Two-mode Rabi model: which of two sectors lies lower

A doublet (σz = ±1, σ₊ = σ₋† = |↑⟩⟨↓|) couples to untruncated oscillators a and b. In units of a's quantum,
H = a†a + b†b + 2.5σz + 0.3(ab + a†b†)(σ₊ + σ₋).
E₁ is the lowest energy among the states that H connects to |0,0,↓⟩ (no quanta in a, none in b), and E₂ the same for |1,0,↓⟩. Enclose E₂ − E₁.

Bounds are rounded outwards (lower ones down, upper ones up), and pivots are rounded down. Gaps come from the printed numbers.

First sector. abσ₊ annihilates |0,0,↓⟩, and a†b†σ₊ and a†b†σ₋ alternately generate |0,0,↓⟩, |1,1,↑⟩, |2,2,↓⟩, |3,3,↑⟩, |4,4,↓⟩, …. In this chain d(n) = ⟨n|H|n⟩ and β(n) = ⟨n−1|H|n⟩², counting sites from 0.
|2j,2j,↓⟩: d(2j) = 2j + 2j − 2.5 = 4j − 2.5, β(2j) = 0.09(2j)².
|2j+1,2j+1,↑⟩: d(2j+1) = (2j+1) + (2j+1) + 2.5 = 4j + 4.5, β(2j+1) = 0.09(2j+1)².
Thus d = −2.5, 4.5, 1.5, 8.5, 5.5, 12.5, 9.5, 16.5, … and β = 0, 0.09, 0.36, 0.81, 1.44, 2.25, 3.24, 4.41, ….

Second sector. abσ₊ annihilates |1,0,↓⟩, and a†b†σ₊ and a†b†σ₋ alternately generate |1,0,↓⟩, |2,1,↑⟩, |3,2,↓⟩, |4,3,↑⟩, |5,4,↓⟩, ….
|2j+1,2j,↓⟩: d(2j) = (2j+1) + 2j − 2.5 = 4j − 1.5, β(2j) = 0.09(2j+1)(2j).
|2j+2,2j+1,↑⟩: d(2j+1) = (2j+2) + (2j+1) + 2.5 = 4j + 5.5, β(2j+1) = 0.09(2j+2)(2j+1).
Thus d = −1.5, 5.5, 2.5, 9.5, 6.5, 13.5, 10.5, 17.5, … and β = 0, 0.18, 0.54, 1.08, 1.8, 2.7, 3.78, 5.04, ….

In the first sector, ψ = (20, −1) has Σψ² = 401 and Σdψ² = −1000 + 4.5 = −995.5, and the links subtract 2(20√0.09) ≥ 12, so ⟨H⟩ ≤ (−995.5 − 12)/401 ≤ −2.512. For any weight q > 0, a link can lower the energy by at most qψ(n)² + (β/q)ψ(n−1)², by a completed square. So H ≥ diag R, with R(n) = d(n) − q(n) − β(n+1)/q(n+1) and q(0) = 0. In the second sector, q(2j) = 1.25(2j+1) and q(2j+1) = 1.25(2j+2) give, for n ≥ 1,
R(2j) = 4j − 1.5 − 1.25(2j+1) − 0.072(2j+1) = 1.356j − 2.822,
R(2j+1) = 4j + 5.5 − 1.25(2j+2) − 0.072(2j+2) = 1.356j + 2.856.
Beyond site 3, R(n) ≥ R(4) = −0.11 ≥ x = −1.528, so there the pivots of H − x, eliminated inwards by p(n) = d(n) − x − β(n+1)/p(n+1), are at least q(n). From q(4) = 6.25, rounding down:
p(3): 11.028 − 1.8/6.25 → 10.74
p(2): 4.028 − 1.08/10.74 → 3.927
p(1): 7.028 − 0.54/3.927 → 6.89
p(0): 0.028 − 0.18/6.89 → 0.001
All are positive, so E₂ ≥ −1.528 > −2.512 ≥ E₁.

Conversely, for E₂, ψ = (50, −3, 1) has Σψ² = 2510 and Σdψ² = −3750 + 49.5 + 2.5 = −3698, and the links subtract 2(150√0.18 + 3√0.54) ≥ 131.6, so ⟨H⟩ ≤ (−3698 − 131.6)/2510 ≤ −1.525. For E₁, q(2j) = 1.6(2j) and q(2j+1) = 1.6(2j+1) give
R(2j) = 4j − 2.5 − 1.6(2j) − 0.05625(2j+1) = 0.6875j − 2.55625,
R(2j+1) = 4j + 4.5 − 1.6(2j+1) − 0.05625(2j+2) = 0.6875j + 2.7875.
Beyond site 3, R(n) ≥ R(4) = −1.18125 ≥ x = −2.515, and from q(4) = 6.4:
p(3): 11.015 − 1.44/6.4 → 10.79
p(2): 4.015 − 0.81/10.79 → 3.939
p(1): 7.015 − 0.36/3.939 → 6.923
p(0): 0.015 − 0.09/6.923 → 0.001
Hence 0.984 ≤ E₂ − E₁ ≤ −1.525 + 2.515 = 0.99.

With more digits, and the two gaps' sum relative to the splitting of about 0.987:
last site kept | E₁ | E₂ | both gaps/splitting | decided | time
1 | [−2.51305, −2.51283] | [−1.52616, −1.52562] | 7.7e-4 | yes | 7 ms
2 | [−2.5130070, −2.5129995] | [−1.526146, −1.526117] | 3.7e-5 | yes | 6 ms
3 | [−2.513002805, −2.513002737] | [−1.52613025, −1.52612989] | 4.3e-7 | yes | 9 ms
So 0.98687248 ≤ E₂ − E₁ ≤ 0.98687292 from the last row, against 1 without the coupling. The last row's upper states have ⟨a†a⟩ ≈ 0.00196, ⟨b†b⟩ ≈ 0.00196 and ⟨σz⟩ ≈ −0.996, against ⟨a†a⟩ ≈ 1.00, ⟨b†b⟩ ≈ 0.00405 and ⟨σz⟩ ≈ −0.992 (uncertified).

With the couplings scaled by λ:
λ | E₂ − E₁
0.25 | [0.999, 1.000]
0.5 | [0.996, 0.997]
0.75 | [0.992, 0.993]
1 | [0.986, 0.987]
1.25 | [0.979, 0.980]
1.5 | [0.969, 0.970]
2 | [0.943, 0.944]